Six protons in the 0g9/2 shell with a delta force: bounds on the lowest I = 2 level

Six protons occupy one j = 9/2 orbit, a finite basis of 10 states, as in the simplest model of ⁹⁶Pd on a ⁹⁰Zr core. In MeV,
H = −2 n₀ − 0.48 n₂ − 0.25 n₄ − 0.15 n₆ − 0.08 n₈,
where n_J counts the pairs of angular momentum J = 0, 2, …, 8. The pair energies are those of an attractive contact force, scaled and rounded. Bound E, the lowest of the two levels with total spin I = 2.

Bounds are rounded outwards (lower ones down, upper ones up), and the certificate's collected terms down. Gaps and percentages come from the printed numbers.

⟨H⟩ depends only on the mean n_J ≥ 0, so minimizing it under any conditions that every state obeys bounds E from below. There are 6·5/2 = 15 pairs, so E ≥ 15·(−2) = −30. Written as a sum over pairs, I² fixes X = 6 n₂ + 20 n₄ + 42 n₆ + 72 n₈ at I(I + 1) + 6·4·j(j + 1) = 6 + 594 = 600. These sum rules give −14.000, at n₀ = 20/3 and n₈ = 25/3.

The square of the rank-k multipole operator (k = 2, …, 9) can't be negative. Recoupled into pairs, it is G_k = 6 + 2 Σ R_k(J) n_J ≥ 0, with R_k(J) = −10{9/2 9/2 J; 9/2 9/2 k} (a 6j symbol). The four holes form pairs too. In a channel of w = 2J + 1 states, reordering the operators counts h_J = n_J + w(1 − 2·6/10) ≥ 0 of them, so n₀ ≥ 1/5, n₂ ≥ 1, n₄ ≥ 9/5, n₆ ≥ 13/5 and n₈ ≥ 17/5. With v particles unpaired (the seniority), the quasi-spin Casimir gives n₀ = (6 − v)(6 − v)/20. The levels divide into 1 with v = 2 and 1 with v = 4, so n₀ ≤ 4/5.

Of these 14 inequalities the minimum violates eight. Each step imposes the violated one that raises the bound most. Only the closest runners-up are named, and bounds come from the unrounded minima.
1. Imposing n₀ ≤ 4/5 gives E ≥ −5.296, at n₀ = 4/5, n₂ = 32/5 and n₈ = 39/5. In its place, G₉ (which was −7.3) would give −7.409, G₃ (which was −15) would give −7.638 and G₅ (which was −11) would give −7.727.
2. G₃ = 6 − (858 n₀ + 299 n₂ − 347 n₄ − 160 n₆ + 420 n₈)/429 is −7.70 there. Imposing G₃ ≥ 0 gives E ≥ −4.593, at n₀ = 4/5, n₂ ≈ 3.54, n₆ ≈ 6.29 and n₈ ≈ 4.37. In its place, G₉ (which was −2.6) would give −4.688, n₆ ≥ 13/5 would give −5.006 and n₄ ≥ 9/5 would give −5.035.
3. Imposing n₄ ≥ 9/5 gives E ≥ −4.589, at n₀ = 4/5, n₂ ≈ 3.17, n₄ = 9/5, n₆ = 299/75 and n₈ ≈ 5.24. In its place, G₆ (which was −1.9) would give −4.591.
Now all 14 hold. For a certificate, subtract the conditions with rounded multipliers, collect terms, and give all 15 pairs the lowest coefficient:
H ≥ H − 1.362 (4/5 − n₀) − 0.09137 G₃ − 0.002095 h₄ − 0.006451 (X − 600)
≥ 2.23655 − 0.45526 n₀ − 0.45503 n₂ − 0.45503 n₄ − 0.45502 n₆ − 0.45502 n₈
≥ 2.23655 − 15·0.45526 ≥ −4.593. The unrounded certificate, which isn't printed, proves the stronger −4.589.
Leaving out one group at a time, the linear program falls to −5.905 without seniority, to −4.744 without the odd-rank G_k and to −4.591 without the hole pairs, and can spare the even-rank G_k.

Trial states in this sector bound E from above. One of greatest G₂, with n_J ≈ 0.76, 2.36, 3.38, 3.12, 5.38, gives E ≤ −4.394. The best I = 2 vector in 16 determinants (6 ms), with n_J ≈ 0.80, 2.43, 3.02, 3.50, 5.25, gives E ≤ −4.467. (The state of seniority 2 does as well, to three decimals.) The best vector's excess of 0.126 MeV over −4.593 comes from the certificate's terms (multiplier times value in the unrounded state), led by 0.09137·1.30 for G₃ (94%) and 0.002095·1.22 for h₄ (2%).

For O of the form a†a†a† (T1) or a†a†a (T2), the three-body terms of O†O + OO† ≥ 0 cancel, which leaves 22 matrix conditions on the n_J, of size ≤ 5. Step 3 violates ten, above all T2 at rank 15/2. That one implies −72 n₀ − 128 n₂ + 177 n₄ + 9 n₆ − 11 n₈ ≥ 0, where step 3 has −167, and this cut alone gives −4.588. With all 22, a minimum (uncertified) has n_J ≈ 0.80, 2.67, 2.71, 3.51, 5.31.
conditions | E ≥ | gap | time
sum rules | −14.000 | 831% | <1 ms
linear program | −4.589 | 11% | <1 ms
+ T1 | −4.583 | 10% | 10 ms
+ T2 | −4.511 | 3.8% | 30 ms
Gaps to the upper bound are shares of the 1.147 MeV of binding below −3.320, the mean energy of all states. So −4.511 ≤ E ≤ −4.467 MeV, with the lower bound from the T2 row, whose own certificate isn't printed.

Adding ⟨H⟩ ≤ −4.46 and extremizing each n_J encloses its mean in the true lowest state.
J | linear program | + T1, T2
0 | 0.70 to 0.80 | 0.76 to 0.80
2 | 2.25 to 3.32 | 2.29 to 2.73
4 | 1.80 to 3.76 | 2.27 to 3.57
6 | 2.60 to 5.14 | 2.85 to 4.53
8 | 4.61 to 5.78 | 4.84 to 5.50
An average state has n₀ = 1/3, so the lowest one has at least 2.2 times as many J = 0 pairs.